Casimir bounds for a Heisenberg magnet on a graph of eight sites and twelve bonds

Site i has spin sᵢ and spin vector Sᵢ (ħ = 1). Enclose the lowest eigenvalue E₀ of
  (a) H = 2S₁·S₂ + 3S₂·S₃ − S₂·S₄ + 3S₃·S₄ − S₃·S₅ + 3S₃·S₆ + 3S₄·S₆ + 2S₄·S₇ + 2S₄·S₈ + 2S₅·S₆ − S₆·S₈ + 2S₇·S₈, with all spins 1/2
  (b) H = 2S₁·S₂ + 2S₂·S₃ + 2S₂·S₄ + 2S₃·S₄ + S₃·S₅ + S₃·S₆ + 2S₄·S₆ + 2S₄·S₇ + 2S₄·S₈ + 2S₅·S₆ + 2S₆·S₈ + 2S₇·S₈, with all spins 1/2

Bounds are rounded outwards (lower ones down, upper ones up). Percentages come from the rounded numbers as printed.

(a) Giving each term its own lowest eigenvalue, E₀ ≥ −69/4. Larger blocks can do better, and the addition of angular momenta solves some of them.

If the spins of two groups of sites add up to p ≥ q, the scalar product of their spin vectors is at least −q(p + 1). Allowing stars (a site with some of its neighbours), write H as the sum of the left sides in
  −S₂·S₄ ≥ −1/4
  −S₃·S₅ ≥ −1/4
  −S₆·S₈ ≥ −1/4
  2S₇·S₈ ≥ −2·(1/2)·(3/2) = −3/2
  2S₂·(S₁ + S₃) ≥ −2·(1/2)·2 = −2
  S₃·(S₂ + S₄ + S₆) ≥ −(1/2)·(5/2) = −5/4
  2S₄·(S₃ + S₆ + S₇ + S₈) ≥ −2·(1/2)·3 = −3
  S₆·(S₃ + S₅) ≥ −(1/2)·2 = −1
  S₆·(S₃ + S₄ + S₅) ≥ −5/4
The shared terms add up: 2 + 1 = 3 for S₂·S₃, S₄·S₆; 1 + 2 = 3 for S₃·S₄; 1 + 1 + 1 = 3 for S₃·S₆; 1 + 1 = 2 for S₅·S₆. So E₀ ≥ −43/4 = −10.75.

Over all pairs of a group with total spin S, Σ Sᵢ·Sⱼ = [S(S+1) − Σ sᵢ(sᵢ+1)]/2. Allowing fully connected groups, write H as the sum of the left sides in
  −S₂·S₄ ≥ −1/4
  −S₃·S₅ ≥ −1/4
  −S₆·S₈ ≥ −1/4
  S₅·S₆ ≥ −(1/2)·(3/2) = −3/4
  2S₂·(S₁ + S₃) ≥ −2
  S₃·(S₂ + S₄) ≥ −1
  S₆·(S₃ + S₄ + S₅) ≥ −5/4
  2[S₃·S₄ + S₃·S₆ + S₄·S₆] ≥ 2(3/4 − 3·(3/4))/2 = −3/2
  2[S₄·S₇ + S₄·S₈ + S₇·S₈] ≥ −3/2
Here 1 + 1 = 2 for S₅·S₆; 2 + 1 = 3 for S₂·S₃; 1 + 2 = 3 for S₃·S₄, S₃·S₆, S₄·S₆. So E₀ ≥ −35/4 = −8.75. Allowing bipartite blocks (two groups with every bond between them) gains nothing.

For an upper bound, take 4a − 2b − c, where a = (1,2)(3,4)(5,6)(7,8), b = (1,4)(2,3)(5,6)(7,8), c = (1,3)(2,5)(4,6)(7,8) are products of singlets (↑↓ − ↓↑)/√2. Between two of them, Sᵢ·Sⱼ is −3/4 or 3/4 times the overlap if their bonds link i to j in an odd or even number of steps, and otherwise 0. So
  ⟨a|H|a⟩ = (3/4)(−2 − 3 − 2 − 2) = −27/4
  ⟨a|b⟩ = −1/2, ⟨a|H|b⟩ = (−3/8)(−2 − 3 − 1 − 3 − 2 − 2) = 39/8
  ⟨a|c⟩ = 1/4, ⟨a|H|c⟩ = (3/16)(−2 + 3 + 1 − 3 + 1 + 3 − 3 − 2 − 2) = −3/4
  ⟨b|H|b⟩ = (3/4)(−3 − 2 − 2) = −21/4
  ⟨b|c⟩ = 1/4, ⟨b|H|c⟩ = (3/16)(2 − 3 + 1 + 3 − 1 − 3 − 3 − 2 − 2) = −3/2
  ⟨c|H|c⟩ = (3/4)(−3 − 2) = −15/4
and ⟨H⟩ = [16·(−27/4) − 16·(39/8) − 8·(−3/4) + 4·(−21/4) + 4·(−3/2) − 15/4]/[16 − 16·(−1/2) − 8·(1/4) + 4 + 4·(1/4) + 1] = −843/112 ≤ −7.5267.

Hence −8.75 ≤ E₀ ≤ −7.5267, a gap of 16% of the trial energy's depth below the spectrum's mean (at 0). Numerically (uncertified) E₀ ≈ −7.6117, so the lower bound has 93% of the slack.

(b) Term by term, E₀ ≥ −33/2.

Allowing stars, write H as the sum of the left sides in
  (1/2)S₁·S₂ ≥ −(1/2)·(1/2)·(3/2) = −3/8
  S₇·S₈ ≥ −3/4
  S₂·(S₁ + S₃) ≥ −1
  (1/2)S₂·(S₁ + S₃ + S₄) ≥ −(1/2)·(1/2)·(5/2) = −5/8
  (1/2)S₃·(S₂ + S₄ + S₅ + S₆) ≥ −(1/2)·(1/2)·3 = −3/4
  (3/2)S₄·(S₂ + S₃ + S₆ + S₇ + S₈) ≥ −(3/2)·(1/2)·(7/2) = −21/8
  (1/2)S₅·(S₃ + S₆) ≥ −(1/2)·(1/2)·2 = −1/2
  S₆·(S₅ + S₈) ≥ −1
  (1/2)S₆·(S₃ + S₄ + S₅ + S₈) ≥ −3/4
  (1/2)S₇·(S₄ + S₈) ≥ −1/2
  (1/2)S₈·(S₄ + S₆ + S₇) ≥ −5/8
Here 1/2 + 1 + 1/2 = 2 for S₁·S₂, S₅·S₆; 1 + 1/2 + 1/2 = 2 for S₇·S₈, S₂·S₃, S₆·S₈; 1/2 + 3/2 = 2 for S₂·S₄, S₃·S₄; 1/2 + 1/2 = 1 for S₃·S₅, S₃·S₆; 3/2 + 1/2 = 2 for S₄·S₆, S₄·S₇, S₄·S₈. So E₀ ≥ −19/2 = −9.5.

Allowing fully connected groups, write H as the sum of the left sides in
  (3/2)S₁·S₂ ≥ −(3/2)·(1/2)·(3/2) = −9/8
  (1/2)S₂·(S₁ + S₃) ≥ −1/2
  (1/2)S₄·(S₂ + S₃ + S₆ + S₇) ≥ −3/4
  S₆·(S₄ + S₅ + S₈) ≥ −5/4
  (1/2)S₈·(S₆ + S₇) ≥ −1/2
  (3/2)[S₂·S₃ + S₂·S₄ + S₃·S₄] ≥ (3/2)(3/4 − 3·(3/4))/2 = −9/8
  S₃·S₅ + S₃·S₆ + S₅·S₆ ≥ (3/4 − 3·(3/4))/2 = −3/4
  (1/2)[S₄·S₆ + S₄·S₈ + S₆·S₈] ≥ (1/2)(3/4 − 3·(3/4))/2 = −3/8
  (3/2)[S₄·S₇ + S₄·S₈ + S₇·S₈] ≥ −9/8
Here 3/2 + 1/2 = 2 for S₁·S₂; 1/2 + 3/2 = 2 for S₂·S₃, S₂·S₄, S₃·S₄, S₄·S₇, S₇·S₈, S₄·S₈; 1/2 + 1 + 1/2 = 2 for S₄·S₆; 1 + 1 = 2 for S₅·S₆; 1 + 1/2 + 1/2 = 2 for S₆·S₈. So E₀ ≥ −15/2 = −7.5. Allowing bipartite blocks gains nothing.

For an upper bound, take 3a + 2b − c, where a = (1,2)(3,4)(5,6)(7,8), b = (1,2)(3,5)(4,7)(6,8), c = (1,2)(3,8)(4,5)(6,7). So
  ⟨a|H|a⟩ = (3/4)(−2 − 2 − 2 − 2) = −6
  ⟨a|b⟩ = 1/4, ⟨a|H|b⟩ = (3/16)(−2 − 2 − 1 + 1 − 2 − 2 + 2 − 2 − 2 − 2) = −9/4
  ⟨a|c⟩ = 1/4, ⟨a|H|c⟩ = (3/16)(−2 − 2 + 1 − 1 + 2 − 2 + 2 − 2 + 2 − 2) = −3/4
  ⟨b|H|b⟩ = (3/4)(−2 − 1 − 2 − 2) = −21/4
  ⟨b|c⟩ = 1/4, ⟨b|H|c⟩ = (3/16)(−2 + 2 − 1 + 1 + 2 − 2 − 2 − 2 − 2 + 2) = −3/4
  ⟨c|H|c⟩ = (3/4)(−2) = −3/2
and ⟨H⟩ = [9·(−6) + 12·(−9/4) − 6·(−3/4) + 4·(−21/4) − 4·(−3/4) − 3/2]/[9 + 12·(1/4) − 6·(1/4) + 4 − 4·(1/4) + 1] = −192/29 ≤ −6.6206.

Hence −7.5 ≤ E₀ ≤ −6.6206, a gap of 13% of the trial energy's depth below the spectrum's mean (at 0). Numerically E₀ ≈ −6.7352, so the lower bound has 87% of the slack.